Charge transfer with four strictly correlated electrons on 7 sites of a square lattice

A finite lattice model has four electrons, at most one per site. The sites are A (0,0), B (1,0), C (0,1), D (1,1), E (0,2), F (1,2), G (2,2):

  A B
  C D
  E F G

The softened Coulomb pair energy 300/√(r² + 9) is rounded to w = 95, 90, 83, 80, 73 at squared distances r² = 1, 2, 4, 5, 8. For 0 ≤ x ≤ 0.65 the mean occupations are ρ = A 0.35 + x, B 0.3 + x, C 0.7, D 0.55, E 1 − x, F 0.75 − x, G 0.35. A plan is a mixture of configurations (lists of occupied sites) with these means, and V(x) is the least mean repulsion of any plan.

The pair energies are
   B  C  D  E  F  G
A 95 95 90 83 80 73
B    90 95 80 83 80
C       95 95 90 80
D          90 95 90
E             95 83
F                95

Lower bounds. For a potential u on the sites, let c be the least of repulsion minus summed u over the 35 configurations. Averaging over a plan gives V(x) ≥ c + Σ u_i ρ_i(x), a line of slope u_A + u_B − u_E − u_F. Each u below is optimal at the stated x, and a configuration that attains c is in brackets.
1. At x = 0, u = (3, 0, 30, 27, 26, 30, 3) has c = 509 − 62 = 447 (ACEG) and Σuρ = 86.45 − 53x, so V ≥ 533.45 − 53x.
2. At x = 0.65, u = (40, 37, 52, 47, 25, 20, 0) has c = 560 − 176 = 384 (ABCD) and Σuρ = 127.35 + 32x, so V ≥ 511.35 + 32x.
3. Lines 1 and 2 cross at x = 0.26, where u = (21, 20, 37, 37, 25, 24, 0) has c = 516 − 90 = 426 (ABEF) and Σuρ = 102.6 − 8x, so V ≥ 528.6 − 8x.
4. Lines 1 and 3 cross at x ≈ 0.11, where u = (13, 12, 38, 37, 26, 25, 0) has c = 545 − 113 = 432 (ACDF) and Σuρ = 99.85 − 26x, so V ≥ 531.85 − 26x.
5. Lines 2 and 3 cross at x ≈ 0.43, where u = (30, 27, 42, 39, 25, 22, 0) has c = 533 − 121 = 412 (ABCF) and Σuρ = 110.95 + 10x, so V ≥ 522.95 + 10x.
6. Lines 1 and 4 cross at x ≈ 0.06, where u = (8, 7, 33, 32, 21, 25, 0) has c = 545 − 98 = 447 (ACDF) and Σuρ = 85.35 − 31x, so V ≥ 532.35 − 31x.
7. Lines 3 and 4 cross at x ≈ 0.18, where u = (21, 20, 38, 37, 26, 25, 0) has c = 516 − 92 = 424 (ABEF) and Σuρ = 105.05 − 10x, so V ≥ 529.05 − 10x.
8. Lines 3 and 5 cross at x ≈ 0.31, where u = (23, 22, 37, 37, 23, 22, 0) has c = 516 − 90 = 426 (ABEF) and Σuρ = 100.4, so V ≥ 526.4.
9. Lines 2 and 5 cross at x ≈ 0.53, where u = (32, 29, 44, 39, 25, 20, 0) has c = 538 − 130 = 408 (ABCE) and Σuρ = 112.15 + 16x, so V ≥ 520.15 + 16x.
10. Lines 5 and 8 cross at x ≈ 0.35, where u = (26, 25, 40, 37, 23, 22, 0) has c = 533 − 113 = 420 (ABCF) and Σuρ = 104.45 + 6x, so V ≥ 524.45 + 6x.

Upper bounds. At both ends, and wherever the highest line changes, a plan attains it:
x = 0: 0.3 BCEF + 0.2 ADEF + 0.2 CDEG + 0.15 CDEF + 0.1 AEFG + 0.05 ACEG costs 0.3·533 + 0.2·533 + 0.2·533 + 0.15·560 + 0.1·509 + 0.05·509 = 533.45.
Lines 1 and 6, x = 1.1/22 = 0.05: 0.35 BCEF + 0.3 ADEF + 0.25 CDEG + 0.05 ACEG + 0.05 ACFG costs 0.35·533 + 0.3·533 + 0.25·533 + 0.05·509 + 0.05·513 = 530.8.
Lines 6 and 4, x = 0.5/5 = 0.1: 0.3 ADEF + 0.25 BCEF + 0.15 BCEG + 0.15 CDEG + 0.1 ACDF + 0.05 ACEG costs 0.3·533 + 0.25·533 + 0.15·508 + 0.15·533 + 0.1·545 + 0.05·509 = 529.25.
Lines 4 and 7, x = 2.8/16 = 0.175: 0.3 ADEF + 0.3 BCEG + 0.175 ACDF + 0.1 BCEF + 0.075 BCDE + 0.05 ACEG costs 0.3·533 + 0.3·508 + 0.175·545 + 0.1·533 + 0.075·545 + 0.05·509 = 527.3.
Lines 7 and 3, x = 0.45/2 = 0.225: 0.3 BCEG + 0.225 ACDF + 0.2 ADEF + 0.125 BCDE + 0.1 ABEF + 0.05 ACEG costs 0.3·508 + 0.225·545 + 0.2·533 + 0.125·545 + 0.1·516 + 0.05·509 = 526.8.
Lines 3 and 8, x = 2.2/8 = 0.275: 0.275 ACDF + 0.2 ABEF + 0.2 BCEG + 0.175 BCDE + 0.1 ADEG + 0.05 ACEG costs 0.275·545 + 0.2·516 + 0.2·508 + 0.175·545 + 0.1·509 + 0.05·509 = 526.4.
Lines 8 and 10, x = 1.95/6 = 0.325: 0.3 ABEF + 0.225 BCDE + 0.2 ACDG + 0.125 ACDF + 0.1 BCEG + 0.05 ACEG costs 0.3·516 + 0.225·545 + 0.2·523 + 0.125·545 + 0.1·508 + 0.05·509 = 526.4.
Lines 10 and 5, x = 1.5/4 = 0.375: 0.275 ABEF + 0.275 ACDG + 0.275 BCDE + 0.1 ABCF + 0.05 ACEG + 0.025 ABEG costs 0.275·516 + 0.275·523 + 0.275·545 + 0.1·533 + 0.05·509 + 0.025·494 = 526.7.
Lines 5 and 9, x = 2.8/6 = 7/15: 17/60 ABCF + 11/60 ACDG + 11/60 BCDE + 1/6 ABEG + 2/15 ABDE + 0.05 ACDE costs (17/60)·533 + (11/60)·523 + (11/60)·545 + (1/6)·494 + (2/15)·533 + 0.05·548 = 31657/60.
Lines 9 and 2, x = 8.8/16 = 0.55: 0.3 ABDE + 0.2 ABCF + 0.2 ABCG + 0.15 ACDG + 0.1 BCDE + 0.05 ABCE costs 0.3·533 + 0.2·533 + 0.2·513 + 0.15·523 + 0.1·545 + 0.05·538 = 528.95.
x = 0.65: 0.3 ABCG + 0.3 ABDE + 0.2 ABCD + 0.1 ABCF + 0.05 ABCE + 0.05 ACDG costs 0.3·513 + 0.3·533 + 0.2·560 + 0.1·533 + 0.05·538 + 0.05·523 = 532.15.
Mixing neighbouring plans attains it in between, so V is exact throughout. Its greatest sag below its end-to-end chord is 6.5, and relative to that the largest gap was 105% with 2 lines, 33% with 3 or 4, 5.6% with 5 to 8 and 1.8% with 9.

At a kink two potentials are optimal, so their difference stops a combination of counts n from fluctuating:
x | slope | in every optimal plan
0.05 | −53 → −31 | 6n(B) + 5n(AD) + 4n(C) + n(G) = 10, and also n(EFG) = 2
0.1 | −31 → −26 | n(FG) = 1
0.175 | −26 → −10 | n(AB) = 1
0.225 | −10 → −8 | n(CEF) = 2
0.275 | −8 → 0 | n(AB) − n(EF) = 0
0.325 | 0 → 6 | n(ABC) = 2
0.375 | 6 → 10 | n(A) − n(FG) = 0
7/15 | 10 → 16 | n(ABC) − n(F) = 2
0.55 | 16 → 32 | n(EFG) = 1
For any bias b between −53 and −31, V(x) − bx is least at x = 0.05.